Choosing operators to bound an electron attachment energy: two Cl–O σ bonds of dichlorine monoxide with its Cl1–O and O–Cl3 bonds stretched to 1.90 Å

Dichlorine monoxide (Cl₂O, SMILES ClOCl, with its heavy atoms numbered from the left), with its Cl1–O and O–Cl3 bonds stretched from 1.69 to 1.90 Å. We keep 4 electrons in 4 delocalized RHF/6-31G orbitals, named by their main parts, and freeze the other 38. Filled in the mean field: 1 = σ(Cl1–O) + σ(O–Cl3), 2 = σ(Cl1–O) − σ(O–Cl3). Empty: 3 = σ*(Cl1–O) − σ*(O–Cl3), 4 = σ*(Cl1–O) + σ*(O–Cl3).

Let a_p and b_p remove an up and a down electron from orbital p, and E_pq = a_p†a_q + b_p†b_q. Then H = Σ h_pq E_pq + ½ Σ (pq|rs) (E_pq E_rs − δ_qr E_ps) is defined by these rounded integrals, with h_pq = h_qp and (pq|rs) = (qp|rs) = (rs|pq). Any others are set to zero. That can drop small repulsion integrals, apart from their mean field, which we add to h. With that and the rounding, this H is only a model of the active space. Energies are in millihartree.
h11 = −2221, h22 = −2003, h33 = −1594, h44 = −1602, h13 = 367, h24 = 359
(11|11) = 565, (11|22) = 476, (11|33) = 468, (11|44) = 469, (22|22) = 470, (22|33) = 416, (22|44) = 466, (33|33) = 421, (33|44) = 422, (44|44) = 483
(12|12) = 77, (13|13) = 141, (14|14) = 41, (23|23) = 61, (24|24) = 150, (34|34) = 75
(11|13) = −150, (11|24) = −115, (22|13) = −88, (22|24) = −110, (33|13) = −94, (33|24) = −69, (44|13) = −98, (44|24) = −124
(12|14) = 19, (12|23) = 40, (12|34) = 68, (13|24) = 120, (14|23) = 47, (14|34) = 29, (23|34) = 48

Let E₁ be the lowest energy of this finite-basis H for 4 electrons with total spin 0 (sector 1), and E₂ that for 5 electrons with total spin 1/2 (sector 2), in the same orbitals. To bound E₂ − E₁ we need both energies from both sides. ⟨H⟩ is linear in the moments γ_pq = ⟨E_pq⟩ and Γ(pq|rs) = ⟨E_pq E_rs⟩ − δ_qr γ_ps, the spin-free one- and two-electron reduced density matrices (RDMs). As H is real, we can take the state to be real, with γ_pq = γ_qp and Γ(pq|rs) = Γ(rs|pq) = Γ(qp|sr). Minimizing ⟨H⟩ over all values of the moments that meet a chosen set of necessary conditions is a semidefinite program, and gives a lower bound (the variational 2-RDM method, or bootstrap).

Our operators are the excitations E_pq, the triplet excitations M_pq = √6 b_p†a_q, the singlet pairs S_pq = b_q a_p + b_p a_q, the triplet pairs T_pq = √6 a_q a_p, the hole pairs S† and T†, and c_p = √2 a_p and c†. The square roots only clear fractions. Averaging a state over all directions of its spin leaves γ and Γ unchanged, so we always do so, for trial states too. Then γ and Γ determine the averages of our operators' products. Normal ordering gives
⟨E_pq†E_rs⟩ = δ_pr γ_qs + Γ(qp|rs)
⟨M_pq†M_rs⟩ = 3δ_pr γ_qs − Γ(qp|rs) − 2Γ(qs|rp)
⟨S_pq†S_rs⟩ = Γ(pr|qs) + Γ(ps|qr)
For holes, add 2δ_pq w_rs + 2δ_rs w_pq − δ_ps w_rq − δ_rq w_ps to each Γ(pq|rs), where w = δ − γ.

The N-representability conditions that we impose are:
- Sum rules, two for the number of electrons and one for the total spin: in sector 1, Σ γ_pp = 4, Σ_r Γ(pq|rr) = 3γ_pq and Σ_r Γ(pr|rq) = 0, and in sector 2, Σ γ_pp = 5, Σ_r Γ(pq|rr) = 4γ_pq and Σ Γ(pq|qp) = −4.
- Box bounds: 0 ≤ γ_pp ≤ 2, 0 ≤ Γ(pp|qq) ≤ 4, and any other γ is within ±1 and Γ within ±2.
- ⟨A†A⟩ ≥ 0 for each single operator A above.
- The square O†O has ⟨O†O⟩ ≥ 0 for every real combination O of the operators in a chosen basis, so that their moment matrix ⟨A†B⟩ is positive semidefinite. It has a block for each type of operator, and the constant 1 counts as type E. Complete blocks give the P (S, T), Q (S†, T†) and G (E, M) conditions.

This H is small enough to diagonalize, so we do that first. To make a trial state for each sector, we take the main kets of its exact lowest state, and optimize and round their amplitudes. Each trial state, which we don't normalize, gives an upper bound. In its kets, pq creates the singlet pair a_p†b_q† + a_q†b_p†, pp creates a_p†b_p†, and a lone p creates a_p†.
ψ₁ = 100|11 22⟩ − 15|11 44⟩ − 13|22 33⟩ − 9|11 33⟩ + 8|12 34⟩ + 5|33 44⟩ − 4|22 44⟩ − 3|13 24⟩ + 2|13 22⟩
Its energy is U₁ ≈ −5748.054, and its correlation energy, counted from its first ket, is 85. The orbitals hold 1.93, 1.90, 0.09 and 0.08 electrons.

ψ₂ = 100|11 22 3⟩ − 15|22 33 1⟩ − 14|11 44 3⟩ + 13|11 24 3⟩ + 8|11 34 2⟩ + 5|22 44 1⟩ + 5|24 33 1⟩ − 4|12 33 4⟩ − 4|22 44 3⟩ + 4|33 44 1⟩
Its energy is U₂ ≈ −5767.935, and its correlation energy, counted from the determinant of its most occupied natural orbitals, is 47. The orbitals hold 1.96, 1.93, 1.03 and 0.08 electrons. We also solve each sector with complete blocks beforehand, and use those bounds and the exact energies to decide when to stop.

Each sector's gap is its U minus its lower bound, a gain is a rise of that bound, and the window on E₂ − E₁ is the sum of the two gaps. We use one basis for both sectors. We start with the operators that come nearest to annihilating ψ₁:
Block E: all but the constant, E11, E22, E31, E32, E41 and E42
Block M: all but M31, M32, M41 and M42
Block S: all but S11, S12 and S22
Block S†: all but S33†, S34† and S44†
Block T: all but T12
Block T†: all but T34†
Block c: c3, c4
Block c†: c1†, c2†
The bounds are then −7119 and −7298.

At each step we look for single operators or groups of up to three that would rule out either sector's minimizer, and shortlist them by cheap estimates that use the trial states. We try each candidate by solving both sectors again, and keep the one that narrows the window most per operator. Those that we show or work through are picked afterwards: the winner, the best for each sector alone, and a sample that favours the better ones. We give each with the lowest eigenvalue that its block would have at each sector's minimizer. It can gain only where that is negative. Choices are made before rounding, and ties or very near ties are broken arbitrarily. Gains, losses and computed bounds follow from the rounded gaps, so a very small gain or loss shows as zero. Moments, matrix entries, weights and other diagnostics are each rounded from unrounded values, so they can disagree in the last digits, or show as zero when small. Numbers are computed in floating point unless they are called proved. Proved bounds are rounded outwards, and their differences come from the printed numbers. By the minimizer we mean the optimal moments, taken near their analytic centre if they aren't unique.

The dual solution is a certificate: it writes ⟨H⟩ as the bound plus nonnegative terms, such as weighted squares. A term's slack is its value in ψ, so the slacks add up to the gap and show where the bound, or ψ, falls short. In a tight certificate, an operator's square can therefore have a large weight only if the operator nearly annihilates ψ. A certificate's split into squares isn't unique, so squares that we quote in different places can come from different splits.

Step 1. The gaps are 1371 and 1530. We try 17 candidates, and show 8.
Sector 1. Slack in each block or other part of the certificate, leaving out any that rounds to zero: box bounds 1295, single operators 18, E 23, M 9, S 9, S† 9, T 3, T† 3, c 1, c† 1.
The minimizer in sector 2 has Γ(13|13) = −2 (0.00 in ψ₂; coefficient 141 in ⟨H⟩, counting every term with this moment), Γ(13|24) = −2 (−0.14 in ψ₂; coefficient 240 in ⟨H⟩), γ11 = 1.74, γ33 = 0.93, γ44 = 0.59, Γ(13|31) = −0.63, Γ(13|42) = 0.03 and Γ(24|42) = −0.30. For O = E31 + 0.8 E13 + 0.8 E24,
⟨O†O⟩ = [γ11 + Γ(13|31)] + 0.64[γ33 + Γ(13|31)] + 0.64[γ44 + Γ(24|42)] + 1.6Γ(13|13) + 1.6Γ(13|24) + 1.28Γ(13|42) = 1.11 + 0.19 + 0.19 − 3.20 − 3.20 + 0.04 = −4.87, against 0.88 in ψ₂.
add | eigenvalue in sector 1 | in sector 2 | gain in sector 1 | in sector 2
E31 | −2.2 | −2.6 | 653 | 749
E32 | −2.2 | −2.4 | 283 | 331
E41 | −2.2 | −2.3 | 240 | 272
E42 | −2.0 | −2.5 | 665 | 714
M41 | −6.5 | −7.2 | 501 | 528
S11 | −4.3 | −4.5 | 328 | 269
S12 | −3.2 | −3.4 | 363 | 374
S33† | −4.3 | −5.3 | 373 | 431
We keep E31.

Step 2. The gaps are 718 and 781. We try 17 candidates, and show 8.
The minimizer in sector 2 has Γ(24|24) = −2 (−0.27 in ψ₂; coefficient 150 in ⟨H⟩), Γ(22|44) = 0.94 (0.05 in ψ₂), γ22 = 1.56, γ44 = 0.87 and Γ(24|42) = −0.34. For O = M24 − 0.8 M42,
⟨O†O⟩ = [3γ44 − 2Γ(22|44) − Γ(24|42)] + 0.64[3γ22 − 2Γ(22|44) − Γ(24|42)] + 4.8Γ(24|24) = 1.07 + 2.01 − 9.60 = −6.52, against 2.5 in ψ₂.
add | eigenvalue 1 | eigenvalue 2 | gain 1 | gain 2
E32 | −2.1 | −2.2 | 283 | 275
E42 | −1.3 | −1.7 | 304 | 311
M31 | −2.7 | −2.9 | 158 | 169
M41 | −4.7 | −5.7 | 205 | 168
M42 | −5.5 | −6.5 | 408 | 432
S22 | −4.2 | −4.8 | 350 | 350
S33† | −2.5 | −3.4 | 111 | 126
S44† | −4.2 | −5.1 | 311 | 318
We keep M42. The new certificate in sector 2 has M42 in the square of M24 + 0.94 M13 − 0.71 M42 − 0.36 M22 + …, with weight 35, and its cross terms with M42 supply all of the coefficient 150 of Γ(24|24) in ⟨H⟩.

Step 3. The gaps are 310 and 349. We try 15 candidates, and show 5.
Sector 2. Slack by part: box bounds 201, single operators 1, E 71, M 65, S 2, S† 6, T† 3.
Sector 2. Terms with most slack, taking at most one from each block: 61(2 + Γ(23|23)) has 122; 41(2 + Γ(14|14)) has 79; the square of E24 + 0.74 E31 + 0.73 E13 − 0.34 E44 + … with weight 130 has 55.
The minimizer in sector 2 has Γ(23|23) = −2 (0.00 in ψ₂; coefficient 61 in ⟨H⟩), γ22 = 1.66, γ33 = 1.03, Γ(22|33) = 1.66 and Γ(23|32) = −0.72. For O = M23 − 0.9 M32,
⟨O†O⟩ = [3γ33 − 2Γ(22|33) − Γ(23|32)] + 0.81[3γ22 − 2Γ(22|33) − Γ(23|32)] + 5.4Γ(23|23) = 0.49 + 1.93 − 10.80 = −8.38, against 2.4 in ψ₂.
add | eigenvalue 1 | eigenvalue 2 | gain 1 | gain 2
E11 | −0.017 | −0.40 | 1 | 32
E32 | −1.4 | −1.6 | 129 | 150
E42 | −0.22 | −0.31 | 54 | 43
M32 | −4.2 | −5.2 | 151 | 165
M41 | −4.2 | −4.4 | 113 | 78
We keep M32.

Step 4. The gaps are 159.2 and 184.2. We try 15 candidates, and show 6.
Sector 1. Terms with most slack: 41(2 + Γ(14|14)) has 79; the square of E13 + 0.95 E24 + 0.54 E31 + 0.07 E33 + … with weight 130 has 38.
Sector 2. Slack by part: box bounds 79, E 55, M 42, S 1, S† 5, T† 2.
Sector 2. Terms with most slack: 41(2 + Γ(14|14)) has 79; the square of E24 + 0.98 E13 + 0.63 E31 − 0.15 E44 + … with weight 110 has 37.
The minimizer in sector 2 has Γ(14|14) = −2 (−0.07 in ψ₂; coefficient 41 in ⟨H⟩), γ11 = 1.77, γ44 = 0.61, Γ(11|44) = 0.94 and Γ(14|41) = −0.41. For O = M14 − 0.8 M41,
⟨O†O⟩ = [3γ44 − 2Γ(11|44) − Γ(14|41)] + 0.64[3γ11 − 2Γ(11|44) − Γ(14|41)] + 4.8Γ(14|14) = 0.36 + 2.46 − 9.60 = −6.78, against 3.3 in ψ₂.
add | eigenvalue 1 | eigenvalue 2 | gain 1 | gain 2
E22 | −0.014 | −0.20 | 1.2 | 19.4
E42 | −0.21 | −0.18 | 34.2 | 19.6
M41 | −3.9 | −4.4 | 87.5 | 86.3
S11 | −2.6 | −2.8 | 74.3 | 69.7
S22 | −0.086 | −0.18 | 1.2 | 3.5
S44† | −2.7 | −3.2 | 72.6 | 84.2
We keep M41. To see why M23 and M41 go together, note that M23|12 34⟩ = M41|11 22⟩ and M23|13 24⟩ = −M41|11 22⟩. In ψ₁, |12 34⟩, |13 24⟩ and |11 22⟩ have amplitudes 8, −3 and 100, so they cancel in M23 − 0.11 M41. Its square averages to 0.053 in ψ₁, against 0.12 for M23 alone. The new certificate in sector 1 has M41 in the square of M23 + 0.63 M14 − 0.27 M21 − 0.19 M41 + …, with weight 56, and its cross terms with M41 supply all of the coefficient 41 of Γ(14|14) in ⟨H⟩.

Step 5. The gaps are 71.7 and 97.9. We try 17 candidates, and show 8.
Sector 1. Slack by part: E 41, M 25, S 4, S† 2.
Sector 1. Terms with most slack: the square of E13 + 0.93 E24 + 0.53 E31 + 0.05 E33 + … with weight 133 has 38; the square of M24 + 0.53 M13 − 0.35 M42 + 0.14 M11 + … with weight 71 has 19.
Sector 1. The off-diagonal moments that lower the minimizer's energy most, relative to ψ₁, are Γ(13|24) = −0.49 (−0.27 in ψ₁; coefficient 240 in ⟨H⟩), Γ(13|13) = −0.58 (−0.25 in ψ₁; coefficient 141 in ⟨H⟩), Γ(11|13) = 0.16 (0.04 in ψ₁; coefficient −300 in ⟨H⟩) and Γ(13|22) = 0.27 (0.06 in ψ₁; coefficient −176 in ⟨H⟩).
The minimizer in sector 1 has Γ(24|24) = −0.52 (−0.29 in ψ₁; coefficient 150 in ⟨H⟩), Γ(13|24) = −0.49 (−0.27 in ψ₁; coefficient 240 in ⟨H⟩), γ11 = 1.87, γ22 = 1.84, γ44 = 0.158, Γ(13|31) = 0.07, Γ(13|42) = 0.11 and Γ(24|42) = 0.004. For O = E24 + 0.3 E42 + 0.2 E31,
⟨O†O⟩ = [γ44 + Γ(24|42)] + 0.09[γ22 + Γ(24|42)] + 0.04[γ11 + Γ(13|31)] + 0.6Γ(24|24) + 0.4Γ(13|24) + 0.12Γ(13|42) = 0.162 + 0.166 + 0.078 − 0.312 − 0.196 + 0.013 = −0.089, against 0.058 in ψ₁.
add | eigenvalue 1 | eigenvalue 2 | gain 1 | gain 2
1 | −0.022 | −0.13 | 1.4 | 17.8
1, E42 | −0.21 | −0.29 | 33.3 | 37.3
E11, E42 | −0.22 | −0.38 | 33.4 | 37.4
E22, E42 | −0.21 | −0.36 | 33.3 | 36.5
E42 | −0.20 | −0.19 | 32.4 | 16.5
M31 | −0.53 | −0.49 | 16.7 | 12.6
S12 | −0.028 | −0.015 | 0.4 | 0.0
S34† | −0.044 | −0.37 | 1.5 | 18.1
We keep E42. Note that E13|12 34⟩ = −E42|11 22⟩ and E13|13 24⟩ = 2 E42|11 22⟩. In ψ₁, |12 34⟩, |13 24⟩ and |11 22⟩ have amplitudes 8, −3 and 100, so they cancel in E13 + 0.14 E42. Its square averages to 0.035 in ψ₁, against 0.073 for E13 alone. The new certificate in sector 1 has E42 in the square of E13 + 0.78 E24 + 0.37 E31 + 0.24 E42 + …, with weight 146, and its cross terms with E42 supply 71 of the coefficient 240 of Γ(13|24) in ⟨H⟩.

Step 6. The gaps are 39.3 and 81.4. We try 13 candidates, and show 6.
Sector 1. Slack by part: E 16.5, M 17.5, S 1.7, S† 2.8, T 0.4, T† 0.4.
Sector 1. Terms with most slack: the square of M24 + 0.96 M13 − 0.38 M42 − 0.26 M33 + … with weight 41 has 15; the square of E13 + 0.34 E31 + 0.3 E24 + 0.14 E42 + … with weight 186 has 11.
The minimizer in sector 2 has Γ(14|23) = −0.55 (0.02 in ψ₂; coefficient 94 in ⟨H⟩) and Γ(13|13) = −0.46 (0.00 in ψ₂; coefficient 141 in ⟨H⟩). For A = M13, B = M24, C = M31 and D = M42,
⟨A†A⟩ = 3γ33 − 2Γ(11|33) − Γ(13|31) = 0.48
⟨A†B⟩ = −2Γ(12|43) − Γ(13|42) = 0.12, ⟨B†B⟩ = 3γ44 − 2Γ(22|44) − Γ(24|42) = 0.34
⟨A†C⟩ = −3Γ(13|13) = 1.39, ⟨B†C⟩ = −Γ(13|24) − 2Γ(14|23) = 1.21, ⟨C†C⟩ = 3γ11 − 2Γ(11|33) − Γ(13|31) = 3.05
⟨A†D⟩ = −Γ(13|24) − 2Γ(14|23) = 1.21, ⟨B†D⟩ = −3Γ(24|24) = 0.87, ⟨C†D⟩ = −2Γ(12|43) − Γ(13|42) = 0.12, ⟨D†D⟩ = 3γ22 − 2Γ(22|44) − Γ(24|42) = 4.79
So O = A + 0.9B − 0.6C − 0.3D has ⟨O†O⟩ = −1.6, against 1.1 in ψ₂.
add | eigenvalue 1 | eigenvalue 2 | gain 1 | gain 2
E11 | −0.024 | −0.22 | 1.0 | 20.9
E22 | −0.023 | −0.21 | 0.9 | 20.0
E41 | −0.083 | −0.14 | 6.4 | 12.7
M31 | −0.64 | −0.82 | 26.6 | 23.6
S11 | −0.28 | −0.26 | 6.8 | 2.0
S33† | −0.36 | −0.60 | 8.2 | 15.7
We keep M31. Note that M13|22 33⟩ = −M31|11 22⟩. These kets have amplitudes −13 and 100 in ψ₁, so they cancel in M13 − 0.13 M31. Its square averages to 0.041 in ψ₁, against 0.14 for M13 alone. The new certificate in sector 1 has M31 in the square of M13 + 0.57 M24 − 0.23 M31 − 0.17 M42 + …, with weight 56, and its cross terms with M31 supply 77 of the coefficient 141 of Γ(13|13) in ⟨H⟩.

Step 7. The gaps are 12.69 and 57.8. We try 15 candidates, and show 8.
Sector 1. Slack by part: E 3.2, M 5.2, S 1.8, S† 1.3, T 0.6, T† 0.6.
Sector 1. Terms with most slack: the square of M12 + 0.81 M34 − 0.58 M43 − 0.54 M21 + … with weight 6.8 has 2.4; the square of E23 + 0.85 E14 + 0.75 E21 + 0.69 E43 + … with weight 28 has 1.7.
The minimizer in sector 2 has Γ(24|33) = −0.036 (0.11 in ψ₂; coefficient −138 in ⟨H⟩), Γ(24|42) = −0.182 (0.01 in ψ₂; coefficient 150 in ⟨H⟩), γ24 = 0.190 (0.13 in ψ₂; coefficient 718 in ⟨H⟩), γ33 = 0.946, γ44 = 0.350 and Γ(33|33) = 0.14. For O = E24 + 0.8 E33 − 0.9,
⟨O†O⟩ = [γ44 + Γ(24|42)] + 0.64[γ33 + Γ(33|33)] + 0.81 + 1.6Γ(24|33) − 1.8γ24 − 1.44γ33 = 0.168 + 0.695 + 0.810 − 0.058 − 0.342 − 1.362 = −0.089, against 0.066 in ψ₂.
add | eigenvalue 1 | eigenvalue 2 | gain 1 | gain 2
1 | −0.0031 | −0.15 | 0.22 | 16.6
E11, E22 | −0.051 | −0.23 | 1.13 | 16.7
E22 | −0.0030 | −0.20 | 0.21 | 16.4
E32 | −0.021 | −0.064 | 1.99 | 6.9
E41 | −0.0086 | −0.016 | 0.40 | 1.5
S11 | −0.035 | −0.14 | 0.26 | 2.0
S11, S22 | −0.16 | −0.30 | 2.27 | 4.9
T34† | 0 | −0.084 | 0.00 | 1.6
We keep the constant.

Step 8. The gaps are 12.47 and 41.2. We try 14 candidates, and show 9.
Sector 2. Slack by part: E 16.8, M 20.3, S 0.4, S† 3.2, T† 0.5.
Sector 2. Terms with most slack: the square of M13 + 0.68 M24 − 0.42 M11 − 0.34 M31 + … with weight 34 has 10; the square of E23 + 0.83 E34 + 0.7 E12 + 0.54 E14 + … with weight 91 has 10.
The minimizer in sector 2 has Γ(13|13) = −0.21 (0.00 in ψ₂; coefficient 141 in ⟨H⟩), Γ(11|11) = 1.81 (1.93 in ψ₂), γ11 = 1.90, γ33 = 1.02 and Γ(33|33) = 0.15. For O = S11† + 0.8 S33†,
⟨O†O⟩ = [4 − 4γ11 + 2Γ(11|11)] + 0.64[4 − 4γ33 + 2Γ(33|33)] + 3.2Γ(13|13) = 0.02 + 0.14 − 0.67 = −0.51, against 0.012 in ψ₂.
add | eigenvalue 1 | eigenvalue 2 | gain 1 | gain 2
E11 | −0.010 | −0.0023 | 0.91 | 0.1
E11, E22 | −0.049 | −0.0034 | 0.91 | 0.1
E32 | −0.021 | −0.11 | 2.01 | 11.7
E41 | −0.0092 | −0.018 | 0.41 | 1.5
S11, S22 | −0.16 | −0.34 | 2.12 | 3.0
S33† | −0.072 | −0.48 | 1.11 | 12.7
S33†, S44† | −0.17 | −0.66 | 2.57 | 16.4
S34† | 0 | −0.13 | 0.00 | 5.8
S44† | −0.043 | −0.17 | 0.41 | 3.9
We keep S33†. The new certificate in sector 2 has S33† in the square of S11† − 0.57 S13† + 0.39 S33† + 0.34 S22† + …, with weight 48, and its cross terms with S33† supply 75 of the coefficient 141 of Γ(13|13) in ⟨H⟩.

Step 9. The gaps are 11.36 and 28.45. We try 12 candidates, and show 9.
The minimizer in sector 2 has Γ(12|23) = −0.201 (−0.11 in ψ₂; coefficient 80 in ⟨H⟩), γ22 = 1.877 (1.93 in ψ₂), Γ(12|43) = −0.047 (−0.013 in ψ₂; coefficient 136 in ⟨H⟩), γ24 = 0.06, γ44 = 0.24, Γ(12|21) = −1.838, Γ(23|32) = −0.89, Γ(23|34) = −0.21 and Γ(34|43) = −0.11. For O = E12 + 0.5 E34 + 0.3 E32,
⟨O†O⟩ = [γ22 + Γ(12|21)] + 0.25[γ44 + Γ(34|43)] + 0.09[γ22 + Γ(23|32)] + Γ(12|43) + 0.6Γ(12|23) + 0.3[γ24 + Γ(23|34)] = 0.039 + 0.033 + 0.089 − 0.047 − 0.121 − 0.045 = −0.052, against 0.039 in ψ₂.
add | eigenvalue 1 | eigenvalue 2 | gain 1 | gain 2
E11 | −0.0068 | −0.0018 | 0.31 | 0.10
E11, E22 | −0.022 | −0.0023 | 0.31 | 0.10
E32 | −0.019 | −0.081 | 2.42 | 7.81
E41 | −0.014 | −0.018 | 1.01 | 1.97
S12 | −0.00013 | 0 | 0.01 | 0.00
S22 | −0.075 | −0.080 | 0.80 | 0.70
S34† | 0 | −0.17 | 0.00 | 8.97
S44† | −0.12 | −0.14 | 1.46 | 3.65
T34† | 0 | −0.071 | 0.00 | 2.57
We keep E32. Note that E12|22 33 1⟩ = E32|11 22 3⟩. These kets have amplitudes −15 and 100 in ψ₂, so they cancel in E12 + 0.15 E32. Its square averages to 0.030 in ψ₂, against 0.042 for E12 alone. The new certificate in sector 2 has E32 in the square of E23 + 0.94 E12 + 0.91 E34 + 0.25 E32 + …, with weight 70, and its cross terms with E32 supply 34 of the coefficient 61 of Γ(23|23) in ⟨H⟩.

Step 10. The gaps are 8.94 and 20.64. We try 11 candidates, and show 7.
Sector 2. Terms with most slack: the square of E23 + 0.94 E12 + 0.91 E34 + 0.66 E14 + … with weight 70 has 6; the square of M24 − 0.64 M11 + 0.34 M13 + 0.33 M44 + … with weight 32 has 3.2.
The minimizer in sector 2 has Γ(22|33) = 1.80 (1.97 in ψ₂) and Γ(14|23) = −0.11 (0.02 in ψ₂; coefficient 94 in ⟨H⟩). For A = S12†, B = S23† and C = S34†,
⟨A†A⟩ = 2 − γ11 − γ22 + Γ(11|22) + Γ(12|21) = 0.06
⟨A†B⟩ = −γ13 + Γ(12|23) + Γ(13|22) = 0.02, ⟨B†B⟩ = 2 − γ22 − γ33 + Γ(22|33) + Γ(23|32) = 0.03
⟨A†C⟩ = Γ(13|24) + Γ(14|23) = −0.29, ⟨B†C⟩ = −γ24 + Γ(23|34) + Γ(24|33) = −0.21, ⟨C†C⟩ = 2 − γ33 − γ44 + Γ(33|44) + Γ(34|43) = 0.87
So O = A + 0.9B + 0.5C has ⟨O†O⟩ = −0.14, against 0.035 in ψ₂.
add | eigenvalue 1 | eigenvalue 2 | gain 1 | gain 2
E11, E22 | −0.034 | −0.0070 | 0.82 | 0.51
E22 | −0.012 | −0.0045 | 0.82 | 0.51
E41 | −0.019 | −0.010 | 1.90 | 1.34
S11 | −0.094 | −0.039 | 1.47 | 0.51
S11, S22 | −0.23 | −0.074 | 3.33 | 0.98
S34† | 0 | −0.081 | 0.00 | 3.38
S44† | −0.14 | −0.11 | 1.84 | 2.06
We keep S44†. Note that S22†|11 44 3⟩ = S44†|11 22 3⟩. These kets have amplitudes −14 and 100 in ψ₂, so they cancel in S22† + 0.14 S44†. Its square averages to 0.0013 in ψ₂, against 0.078 for S22† alone. The new certificate in sector 2 has S44† in the square of S11† + 0.63 S22† − 0.37 S13† + 0.15 S44† + …, with weight 27, and its cross terms with S44† supply 16 of the coefficient 41 of Γ(14|14) in ⟨H⟩.

Step 11. The gaps are 7.10 and 18.58. We try 10 candidates, and show 9.
The minimizer in sector 1 has Γ(11|33) = 0.044 (0.066 in ψ₁), Γ(33|33) = 0.020 (0.050 in ψ₁), γ33 = 0.0929 (0.087 in ψ₁), γ11 = 1.9115 and Γ(11|11) = 1.890. For O = E33 + 0.8 E11 − 1.6,
⟨O†O⟩ = [γ33 + Γ(33|33)] + 0.64[γ11 + Γ(11|11)] + 2.56 + 1.6Γ(11|33) − 3.2γ33 − 2.56γ11 = 0.1129 + 2.4330 + 2.5600 + 0.0704 − 0.2973 − 4.8934 = −0.0144, against 0.038 in ψ₁.
add | eigenvalue 1 | eigenvalue 2 | gain 1 | gain 2
E11 | −0.015 | −0.00046 | 0.77 | 0.05
E11, E22 | −0.033 | −0.00069 | 0.77 | 0.05
E22 | −0.014 | −0.00068 | 0.77 | 0.05
E41 | −0.016 | −0.011 | 1.84 | 1.18
S11 | −0.082 | −0.019 | 1.34 | 0.20
S11, S22 | −0.18 | −0.049 | 2.22 | 0.53
S12 | −0.000057 | −0.042 | 0.01 | 0.20
S22 | −0.092 | −0.032 | 1.68 | 0.33
S34† | −0.0032 | −0.13 | 0.10 | 10.27
We keep S34†. The new certificate in sector 2 has S34† in the square of S12† + 0.62 S23† + 0.41 S14† + 0.38 S34†, with weight 119, and its cross terms with S34† supply 90 of the coefficient 94 of Γ(14|23) in ⟨H⟩.

Step 12. The gaps are 7.00 and 8.31. We try 9 candidates, and show 6.
Sector 1. Slack by part: E 2.9, M 2.4, S 0.6, S† 1.1.
Sector 1. Terms with most slack: the square of E23 + 0.93 E14 + 0.49 E21 + 0.43 E43 + … with weight 77 has 1.7; the square of M34 − 0.79 M14 − 0.67 M43 + 0.6 M12 + … with weight 3.7 has 1.2.
The minimizer in sector 1 has Γ(33|33) = 0.023 (0.050 in ψ₁), Γ(13|13) = −0.32 (−0.25 in ψ₁; coefficient 141 in ⟨H⟩) and Γ(11|11) = 1.89. For O = S33 + 0.2 S11,
⟨O†O⟩ = 2Γ(33|33) + 0.08Γ(11|11) + 0.8Γ(13|13) = 0.046 + 0.151 − 0.256 = −0.059, against 0.050 in ψ₁.
add | eigenvalue 1 | eigenvalue 2 | gain 1 | gain 2
E11, E22 | −0.039 | −0.00039 | 0.79 | 0.07
E41 | −0.015 | −0.00022 | 1.75 | 0.01
S11 | −0.073 | −0.0070 | 1.24 | 0.13
S12 | −0.000093 | −0.0069 | 0.00 | 0.05
S22 | −0.087 | −0.035 | 1.60 | 0.57
T34† | 0 | −0.035 | 0.00 | 1.03
We keep S22.

Step 13. The gaps are 5.40 and 7.74. We try 7 candidates.
The minimizer in sector 2 has Γ(34|43) = −0.089 (−0.057 in ψ₂; coefficient 75 in ⟨H⟩). For A = S34, B = S23 and C = S12,
⟨A†A⟩ = Γ(33|44) + Γ(34|43) = 0.0121
⟨A†B⟩ = Γ(23|34) + Γ(24|33) = −0.097, ⟨B†B⟩ = Γ(22|33) + Γ(23|32) = 0.97
⟨A†C⟩ = Γ(13|24) + Γ(14|23) = −0.142, ⟨B†C⟩ = Γ(12|23) + Γ(13|22) = 0.17, ⟨C†C⟩ = Γ(11|22) + Γ(12|21) = 1.90
So O = A + 0.1B + 0.07C has ⟨O†O⟩ = −0.0058, against 0.026 in ψ₂.
add | eigenvalue 1 | eigenvalue 2 | gain 1 | gain 2
E11 | −0.0015 | −0.00033 | 0.08 | 0.10
E11, E22 | −0.0029 | −0.00053 | 0.08 | 0.10
E22 | −0.0014 | −0.00053 | 0.08 | 0.10
E41 | −0.016 | −0.00030 | 1.54 | 0.03
S11 | −0.057 | −0.0079 | 0.52 | 0.15
S12 | 0 | −0.0064 | 0.00 | 0.03
T34† | 0 | −0.036 | 0.00 | 1.19
We keep E41. The new certificate in sector 1 has E41 in the square of E23 + 0.86 E14 + 0.28 E21 + 0.07 E41 + …, with weight 101, and its cross terms with E41 supply 15 of the coefficient 94 of Γ(14|23) in ⟨H⟩.

Step 14. The gaps are 3.86 and 7.71. We try 6 candidates.
Sector 2. Slack by part: single operators 0.1, E 3.5, M 1.7, S 0.6, S† 0.7, T† 1.1.
Sector 2. Terms with most slack: the square of E24 + 0.47 E13 + 0.2 E31 − 0.44 + … with weight 218 has 1.9; the square of M11 + 0.69 M24 + 0.59 M22 + 0.36 M44 + … with weight 19 has 1.0; the square of T24† + 0.27 T13† with weight 61 has 0.9.
The minimizer in sector 1 has Γ(13|13) = −0.306 (−0.25 in ψ₁; coefficient 141 in ⟨H⟩), Γ(11|11) = 1.89, Γ(12|12) = 0.04, Γ(22|22) = 1.88, Γ(23|23) = −0.146 and Γ(33|33) = 0.0525. For O = S33 + 0.16 S11 + 0.1 S22,
⟨O†O⟩ = 2Γ(33|33) + 0.0512Γ(11|11) + 0.02Γ(22|22) + 0.64Γ(13|13) + 0.4Γ(23|23) + 0.064Γ(12|12) = 0.1050 + 0.0968 + 0.0376 − 0.1958 − 0.0584 + 0.0026 = −0.0122, against 0.0082 in ψ₁.
add | eigenvalue 1 | eigenvalue 2 | gain 1 | gain 2
E11 | −0.0024 | −0.00029 | 0.19 | 0.08
E11, E22 | −0.0041 | −0.00047 | 0.19 | 0.08
E22 | −0.0022 | −0.00047 | 0.19 | 0.08
S11 | −0.048 | −0.0077 | 0.47 | 0.13
S12 | 0 | −0.0064 | 0.00 | 0.02
T34† | 0 | −0.035 | 0.00 | 1.17
We keep T34†.

With 14 operators added, the gaps are 3.86 and 6.54. We stop here, because little is left to gain in this way. Complete blocks would leave 3.24 and 6.41. This is what each of the earlier choices is now worth:
operators | loss in sector 1 if removed | in sector 2
E31 | 43.8 | 9.97
M42 | 2.72 | 0.21
M32 | 1.57 | 0.10
M41 | 1.58 | 0.00
E42 | 47.0 | 23.9
M31 | 2.71 | 0.16
1 | 1.00 | 7.94
S33† | 2.03 | 13.91
E32 | 3.88 | 0.45
S44† | 1.89 | 6.52
S34† | 0.00 | 8.66
S22 | 1.39 | 0.73
E41 | 1.54 | 0.01

The sum-of-squares certificate for the conditions that we chose, rounded to rational numbers and verified in exact arithmetic, proves E₁ ≥ −5751.92. These are some of its main squares:
weight | operator | slack
179 | E24 + 0.88 E13 + 0.28 E42 + 0.27 E31 + … | 0.75
111 | E12 + 0.94 E34 + 0.48 E43 + 0.4 E21 + … | 0.22
29 | M13 + 0.8 M24 − 0.21 M31 − 0.2 M42 + … | 0.18
28 | M23 + 0.75 M14 − 0.35 M43 − 0.27 M21 + … | 0.37
Since E24 takes an electron from the nearly empty orbital 4, it nearly annihilates ψ₁, and its square averages to only 0.082 there.

The sum-of-squares certificate for the conditions that we chose, rounded to rational numbers and verified in exact arithmetic, proves E₂ ≥ −5774.48. These are some of its main squares:
weight | operator | slack
216 | E24 + 0.56 E13 + 0.23 E33 − 0.49 + … | 1.8
164 | S12† + 0.48 S23† + 0.3 S34† + 0.11 S14† | 0.5
67 | S11† + 0.51 S22† + 0.37 S33† + 0.18 S24† + … | 0.05
45 | T14† + 0.58 T23† + 0.2 T12† + 0.13 T34† | 0.04
Since E13 puts an electron into the nearly full orbital 1, it nearly annihilates ψ₂, and its square averages to only 0.035 there.

With the trial states, we have proved −5751.92 ≤ E₁ ≤ −5748.05 and −5774.48 ≤ E₂ ≤ −5767.93, and so −26.43 ≤ E₂ − E₁ ≤ −16.01. In particular, sector 2 is the lower. This holds for this rounded H, and is not a bound for the real molecule. Our earlier diagonalization gave E₂ − E₁ ≈ −19.61.